A two-dimensional exciton on an ionized acceptor in a trap: a lower bound from the local energy, built term by term

Particles 1 and 2 move in the xy plane with masses 1 and 1 and charges −1 and 1, around a fixed particle 3 of charge −1. The distances of 1 and 2 from 3 are a and b, and from each other u. Throughout, ∇² stands for Σ∇ᵢ²/mᵢ and ∇f·∇g for Σ∇ᵢf·∇ᵢg/mᵢ, summed over the moving particles. Harmonic traps of frequencies 1 and 2.5 pull 1 and 2 towards 3. E is the ground-state energy. In units with ħ = 1, in which the Coulomb energy of unit charges at unit distance is 1,
  H = −∇²/2 + V, with V = 1/a − 1/b − 1/u + a²/2 + 25b²/8.
A large variational calculation gives E ≈ −0.28584 (computed). The task is to prove a lower bound without a basis set.

The configurations are |a − b| ≤ u ≤ a + b. The cosines of the triangle's angles at 1, 2 and 3 are c₁ = (a² + u² − b²)/(2au), c₂ = (b² + u² − a²)/(2bu) and c = (a² + b² − u²)/(2ab). The lowest state is unique and has no nodes, so it is a function of a, b and u. With Δ = ∇²,
  |∇a|² = 1, |∇b|² = 1, |∇u|² = 2, ∇a·∇b = 0, ∇a·∇u = c₁, ∇b·∇u = c₂, Δa = 1/a, Δb = 1/b, Δu = 2/u.

The local energy of φ = exp(−S) is
  W = Hφ/φ = V + ΔS/2 − |∇S|²/2.
For any state ψ of this form, integration by parts gives ⟨ψ|H − W|ψ⟩ = ∫|∇ψ − ψ∇φ/φ|²/2 ≥ 0, so E ≥ inf W (Barta's inequality). Here S must be finite inside the region. It may have cusps, but no kink across a surface, which would add a delta function to W. W is concave in the coefficients of S, so optimizing them is a convex problem with one constraint for each configuration, and only a few constraints are active. Adding a multiple of f to S changes W at the rate Δf/2 − ∇S·∇f. It can raise the best bound by at most its coefficient times the sum of these rates, weighted by the active constraints' Lagrange multipliers. Limits are for ε → 0⁺. Where W diverges, the constraint is that its leading coefficient is not negative, and the rates are those of that coefficient. The rates use the printed coefficients. Multipliers and optimized values are only computed. The multipliers add up to 1, apart from those where W diverges, and negligible ones are left out. “Proved” means that W ≥ the bound, with its denominators cleared, was verified rigorously for all configurations by Bernstein subdivision. Proved bounds are rounded down, and the gaps and their percentages come from the bounds and E as printed.

Start with S = αa + βb + γu + δa² + ηb², for which
  W = (α + 2)/(2a) + (β − 2)/(2b) + (γ − 1)/u − γ² + 2δ + 2η + a²/2 + 25b²/8 − (α + 2δa)²/2 − (β + 2ηb)²/2 − γc₁(α + 2δa) − γc₂(β + 2ηb).
With η = 0.3, δ = 0.4, γ = 1, β = 2 and α = −0.8, E ≥ −3 is proved, which leaves a gap of 2.7 to the computed E.
At the optimum, the active constraints are:
  (1) a = 1.27, b = 0.259, u = 1.529 (in line on opposite sides of 3): multiplier 0.77
  (2) a = 0.441, b = 0.5, u = 0.059 (in line on the same side of 3): multiplier 0.23
  (3) a = 2 + ε, b = ε, u = 2 (particle 2 at 3, in line on the same side of 3): εW → β/2 − 1, multiplier 2.9

Each new term comes from a scan of simple ones, with constants sized from the variational wave function. Every candidate in turn is added, with all the coefficients roughly optimized, and one is picked by how much of the gap it closes, with a penalty for a long Δf. The other candidates shown are sampled afterwards, favouring those that gain, but leaving out any that beat it or nearly tie. Pairs of the candidates shown are tried too, though some may be skipped. A pair is kept only if it looks clearly better than those tried that include the term picked and have no tiny coefficient. The search also tries dropping a term that it added earlier, or changing any constant in it. These tries are reported only when they are adopted.

Round 1. About 180 candidates are tried for a term ζf, including these:
  f = (b − u)²/(1 + a), Δf = 2(b − u)/(b(1 + a)) − 4(b − u)/(u(1 + a)) + 2(3 − 2c₂)/(1 + a) − (b − u)²/(a(1 + a)²) + 4c₁(b − u)/(1 + a)² + 2(b − u)²/(1 + a)³.
  f = (b − u)³/(1 + a)², Δf = 3(b − u)²/(b(1 + a)²) − 6(b − u)²/(u(1 + a)²) + 6(3 − 2c₂)(b − u)/(1 + a)² − 2(b − u)³/(a(1 + a)³) + 12c₁(b − u)²/(1 + a)³ + 6(b − u)³/(1 + a)⁴.
  f = (b − u)²/(0.3 + a), Δf = 2(b − u)/(b(0.3 + a)) − 4(b − u)/(u(0.3 + a)) + 2(3 − 2c₂)/(0.3 + a) − (b − u)²/(a(0.3 + a)²) + 4c₁(b − u)/(0.3 + a)² + 2(b − u)²/(0.3 + a)³.
  f = u²/(1 + a + b), Δf = 8/(1 + a + b) − u²/(a(1 + a + b)²) − u²/(b(1 + a + b)²) − 4u(c₁ + c₂)/(1 + a + b)² + 4u²/(1 + a + b)³.
With all the coefficients optimized again:
  f | rates at (1), (2), (3) | weighted sum | best ζ | bound
  (b − u)²/(1 + a) | −2.4, −8.8, −0.67 | −5.8 | −0.64 | −1.97
  (b − u)³/(1 + a)² | 1.9, −3.9, 0.67 | 2.5 | no gain (meaning under about 1% of what is left to gain)
  (b − u)²/(0.3 + a) | −3.5, −18, −0.87 | −9.4 | −0.39 | −1.89
  u²/(1 + a + b) | −3.6, 1.8, −0.22 | −3.0 | −0.81 | −1.53
Keep u²/(1 + a + b), so that S = αa + βb + γu + δa² + ηb² + ζu²/(1 + a + b).
With ζ = −0.8, η = 0.1, δ = 0.48, γ = 1.13, β = 2 and α = −0.2, E ≥ −1.55 is proved, which leaves a gap of 1.3.
At the optimum, the active constraints are:
  (1) a = 1.046, b = 0.274, u = 1.12 (99° apart as seen from 3): multiplier 0.67
  (2) a = 0.421, b = 0.558, u = 0.137 (in line on the same side of 3): multiplier 0.32
  (3) a = 3.3, b = 0.3, u = 3 (in line on the same side of 3): multiplier 0.01
  (4) a = ε + ε², b = ε², u = ε (both at 3, in line on the same side of 3): ε²W → β/2 − 1, multiplier 2.2

Round 2. About 180 candidates are tried for a term κf, including these:
  f = (u − a)³/(0.1 + b)², Δf = −3(u − a)²/(a(0.1 + b)²) + 6(u − a)²/(u(0.1 + b)²) + 6(3 − 2c₁)(u − a)/(0.1 + b)² − 2(u − a)³/(b(0.1 + b)³) − 12c₂(u − a)²/(0.1 + b)³ + 6(u − a)³/(0.1 + b)⁴.
  f = u²/(2 + a + b + u), Δf = 8/(2 + a + b + u) − u²/(a(2 + a + b + u)²) − u²/(b(2 + a + b + u)²) − 2u(5 + 2c₁ + 2c₂)/(2 + a + b + u)² + 4u²(2 + c₁ + c₂)/(2 + a + b + u)³.
  f = (a − b)³/(0.3 + u)², Δf = 3(a − b)²/(a(0.3 + u)²) − 3(a − b)²/(b(0.3 + u)²) + 12(a − b)/(0.3 + u)² − 4(a − b)³/(u(0.3 + u)³) + 12(a − b)²(c₂ − c₁)/(0.3 + u)³ + 12(a − b)³/(0.3 + u)⁴.
  f = (b − u)²/(0.3 + a).
  f = bu/(a + b + u), Δf = −(a⁴ − 2a²b² + 2a²bu − 2a²u² − 2ab³ − au³ − b⁴ + 2b³u)/(abu(a + b + u)²).
With all the coefficients optimized again:
  f | rates at (1), (2), (3), (4) | weighted sum | best κ | bound
  (u − a)³/(0.1 + b)² | 1.4, −12, 3.3, 0 | −2.9 | −0.036 | −1.45
  u²/(2 + a + b + u) | −0.47, 0.88, 0.17, 0 | −0.032 | −1.7 | −1.51
  (a − b)³/(0.3 + u)² | 2.5, −0.57, −5.3, 0 | 1.4 | 0.076 | −1.46
  (b − u)²/(0.3 + a) | 0.016, −7.0, 2.8, 0 | −2.2 | −0.11 | −1.36
  bu/(a + b + u) | −0.40, 1.2, −0.39, 0.25 | 0.66 | 0.75 | −1.06
Keep bu/(a + b + u), so that S = αa + βb + γu + δa² + ηb² + ζu²/(1 + a + b) + κbu/(a + b + u).
With κ = 0.75, ζ = −0.56, η = 0.4, δ = 0.48, γ = 0.76, β = 1.63 and α = −0.13, E ≥ −1.08 is proved, which leaves a gap of 0.79.
At the optimum, the active constraints are:
  (1) a = 1.088, b = 0.314, u = 1.144 (92° apart as seen from 3): multiplier 0.77
  (2) a = 0.445, b = 0.621, u = 0.176 (in line on the same side of 3): multiplier 0.22
  (3) a = 0.023, b = 0.009, u = 0.014 (in line on the same side of 3): multiplier 0.009
  (4) a = 5.3, b = 0.3, u = 5 (in line on the same side of 3): multiplier 0.001
  (5) a = ε + ε², b = ε², u = ε (both at 3, in line on the same side of 3): ε²W → β/2 + κ/4 − 1, multiplier 1.2

Round 3. About 180 candidates are tried for a term νf, including these:
  f = ln(2 + a + b + u), Δf = 1/(a(2 + a + b + u)) + 1/(b(2 + a + b + u)) + 2/(u(2 + a + b + u)) − 2(2 + c₁ + c₂)/(2 + a + b + u)².
  f = ln(0.05 + b²), Δf = 80/(1 + 20b²)².
  f = (b − u)²/(0.5 + b + u), Δf = 2(b − u)/(b(0.5 + b + u)) − 4(b − u)/(u(0.5 + b + u)) + 2(3 − 2c₂)/(0.5 + b + u) − (b − u)²/(b(0.5 + b + u)²) − 2(b − u)²/(u(0.5 + b + u)²) + 4(b − u)/(0.5 + b + u)² + 2(3 + 2c₂)(b − u)²/(0.5 + b + u)³.
  f = 1/(1 + b + u), Δf = −1/(b(1 + b + u)²) − 2/(u(1 + b + u)²) + 2(3 + 2c₂)/(1 + b + u)³.
  f = ab, Δf = a/b + b/a.
  f = ln(0.3 + a), Δf = 1/(a(0.3 + a)) − 1/(0.3 + a)².
  f = ln(0.3 + b), Δf = 1/(b(0.3 + b)) − 1/(0.3 + b)².
With all the coefficients optimized again:
  f | rates at (1), (2), (3), (4), (5) | weighted sum | best ν | bound
  ln(2 + a + b + u) | −0.81, 0.20, 72, −0.68, 0.25 | 0.37 | 0.59 | −0.92
  ln(0.05 + b²) | −5.6, −8.5, 40, −6.1, 0 | −5.8 | −0.012 | −1.01
  (b − u)²/(0.5 + b + u) | 1.0, −1.0, 9.8, 0.56, 0 | 0.64 | 0.081 | −1.03
  1/(1 + b + u) | 0.60, 1.0, −120, 0.088, −0.5 | −1.0 | −0.48 | −0.87
  ab | −1.1, 0.10, 1.4, −6.5, 0 | −0.82 | no gain
  ln(0.3 + a) | −0.84, 1.6, 60, −0.93, 0 | 0.24 | 0.082 | −1.05
  ln(0.3 + b) | −2.6, −3.2, 170, −3.0, 1.7 | 0.86 | 0.096 | −1.01
Keep 1/(1 + b + u), so that S = αa + βb + γu + δa² + ηb² + ζu²/(1 + a + b) + κbu/(a + b + u) + ν/(1 + b + u).
With ν = −0.5, κ = 1.4, ζ = −0.23, η = 0.7, δ = 0.48, γ = 0.35, β = 1.15 and α = 0.04, E ≥ −0.9 is proved, which leaves a gap of 0.61.
The search went further, but those steps are left out, as each gained little or was not proved.

In all, S = 0.04a + 1.15b + 0.35u + 0.48a² + 0.7b² − 0.23u²/(1 + a + b) + 1.4bu/(a + b + u) − 0.5/(1 + b + u)
gives E ≥ −0.9. The gap is 23% of the first one. Optimized, all the terms give −0.87, and leaving out one that was added earlier would give:
  without u²/(1 + a + b): −1.08
  without bu/(a + b + u): −1.50